Lowest level of a polyomino of 15 squares with repulsive walls

· · · · A ·
· · B C D ·
· E F G H I
J K L M N ·
· · · O · ·

In the union of these 15 unit squares, a particle has the energy ∫|∇ψ|² + ∮αψ², so that ∂ψ/∂n + αψ = 0 on the boundary. Here α = 2 on every wall. Bound the lowest eigenvalue λ, in the continuum. Then bound the probabilities of some well-occupied squares.

Bounds, including those on probabilities, are rounded outwards (lower ones down, upper ones up). Gaps and the probabilities' ranges come from the printed bounds.

A constant ψ gives λ ≤ (2×22)/15 = 44/15. Along a straight run of squares, the energy per unit probability is at least the lowest level of an interval with the same length and end coefficients.

direction | runs | length | α at the ends | level ≥
along x | A, O | 1 | 2, 2 | 2.960
along x | BCD | 3 | 2, 2 | 0.631
along x | EFGHI, JKLMN | 5 | 2, 2 | 0.276
along y | ADHN, CGMO | 4 | 2, 2 | 0.399
along y | BFL | 3 | 2, 2 | 0.631
along y | EK | 2 | 2, 2 | 1.159
along y | I, J | 1 | 2, 2 | 2.960

No square's two runs are cheaper than G's, so slicing gives λ ≥ 0.675.

From above, try a piecewise bilinear ψ with these corner values:

 ·  ·  ·  ·  0  1  ·
 ·  ·  3  7  7  4  ·
 ·  2  9 19 18  7  1
 0  5 14 20 18  7  1
 1  3  6  8  8  3  ·
 ·  ·  ·  1  1  ·  ·

Summed over A to O, ∫|∇ψ|² = (172 + 816 + 796 + 652 + 484 + 454 + 16 + 726 + 216 + 84 + 402 + 712 + 736 + 714 + 294)/6 = 3637/3 and ∫ψ² = (406 + 3648 + 6250 + 3226 + 2266 + 8872 + 12664 + 5988 + 684 + 222 + 1956 + 5536 + 6928 + 3264 + 876)/36 = 31393/18. The integral of ψ² is 447 where α = 2. So λ ≤ 37914/31393 ≤ 1.208.

Hersch's method gives each shared edge its own number p, and adds p∫ψ² over that edge to the energy on one side and −p∫ψ² on the other, which changes nothing in total. Each square then separates into intervals with these Robin coefficients at their ends (α at walls), and λ is at least the lowest square's level. The table gives each interval's two coefficients and its ground state, with rounded constants and coordinates measured within the square, and adds up the exact levels, each rounded down.

square | x ends: ground state | y ends: ground state | level ≥
A | (2, 2): cos(1.72x − 0.86) | (−1.403, 2): sinh(1.37(1−y) + 0.84) | 2.960 − 1.876 = 1.084
B | (2, −0.217): sin(0.910x + 0.43) | (−0.539, 2): sin(0.506(1−y) + 0.25) | 0.827 + 0.256 = 1.083
C | (0.217, 0.284): cos(0.693x − 0.30) | (−0.35, 2): sin(0.777(1−y) + 0.37) | 0.479 + 0.603 = 1.082
D | (−0.284, 2): sin(0.847(1−x) + 0.40) | (−0.377, 1.403): sin(0.607(1−y) + 0.41) | 0.716 + 0.368 = 1.084
E | (2, −0.778): sinh(0.488x + 0.25) | (0.116, 2): sin(1.15(1−y) + 0.52) | −0.239 + 1.321 = 1.082
F | (0.778, −0.165): cos(0.633x − 0.89) | (0.21, 0.539): cos(0.827y − 0.25) | 0.400 + 0.683 = 1.083
G | (0.165, 0.356): cos(0.701x − 0.23) | (0.275, 0.35): cos(0.770y − 0.34) | 0.491 + 0.592 = 1.083
H | (−0.356, 1.403): sin(0.635(1−x) + 0.42) | (0.345, 0.377): cos(0.825y − 0.40) | 0.402 + 0.680 = 1.082
I | (−1.403, 2): sinh(1.37(1−x) + 0.84) | (2, 2): cos(1.72y − 0.86) | −1.876 + 2.960 = 1.084
J | (2, −1.403): sinh(1.37x + 0.84) | (2, 2): cos(1.72y − 0.86) | −1.876 + 2.960 = 1.084
K | (1.403, −0.532): sin(0.311x + 0.22) | (2, −0.116): sin(0.994y + 0.46) | 0.096 + 0.987 = 1.083
L | (0.532, −0.167): cos(0.496x − 0.82) | (2, −0.21): sin(0.916y + 0.43) | 0.245 + 0.838 = 1.083
M | (0.167, 0.424): cos(0.741x − 0.22) | (1.403, −0.275): sin(0.731y + 0.48) | 0.549 + 0.533 = 1.082
N | (−0.424, 2): sin(0.687(1−x) + 0.33) | (2, −0.345): sin(0.783y + 0.37) | 0.471 + 0.612 = 1.083
O | (2, 2): cos(1.72x − 0.86) | (2, −1.403): sinh(1.37y + 0.84) | 2.960 − 1.876 = 1.084

Hence λ ≥ 1.082, set by C, E, H and M. Subdividing tightens this. Each row below uses the optimal p on its grid for the lower bound, and Rayleigh–Ritz with piecewise biquadratic functions for the upper one. Graded parts grow as 1:3:5:… from both ends.

parts per side | numbers p | functions | lower | upper | gap/upper | time
1 | 19 | 83 | 1.083 | 1.098 | 1.4% | 5 ms
2 equal | 98 | 285 | 1.0891 | 1.0954 | 0.58% | 10 ms
4 graded | 436 | 1049 | 1.0930 | 1.0947 | 0.16% | 30 ms
8 graded | 1832 | 4017 | 1.09414 | 1.09459 | 0.041% | 0.1 s
16 graded | 7504 | 15713 | 1.09445 | 1.09458 | 0.012% | 0.6 s

Add a potential ±v where the ground state has probability P. As a trial state it gives λ(±v) ≤ λ ± vP, so with λ ≤ 1.09458, Hersch's lower bounds on λ(+v) and λ(−v) confine P.

place | v | λ(+v) ≥ | λ(−v) ≥ | proved range of P | best trial state
G | 0.1 | 1.11381 | 1.07453 | 19.2% to 20.1% | 19.6%
F | 0.1 | 1.10839 | 1.07989 | 13.8% to 14.7% | 14.2%
M | 0.1 | 1.10580 | 1.08257 | 11.2% to 12.1% | 11.6%
H | 0.1 | 1.10408 | 1.08427 | 9.5% to 10.4% | 9.9%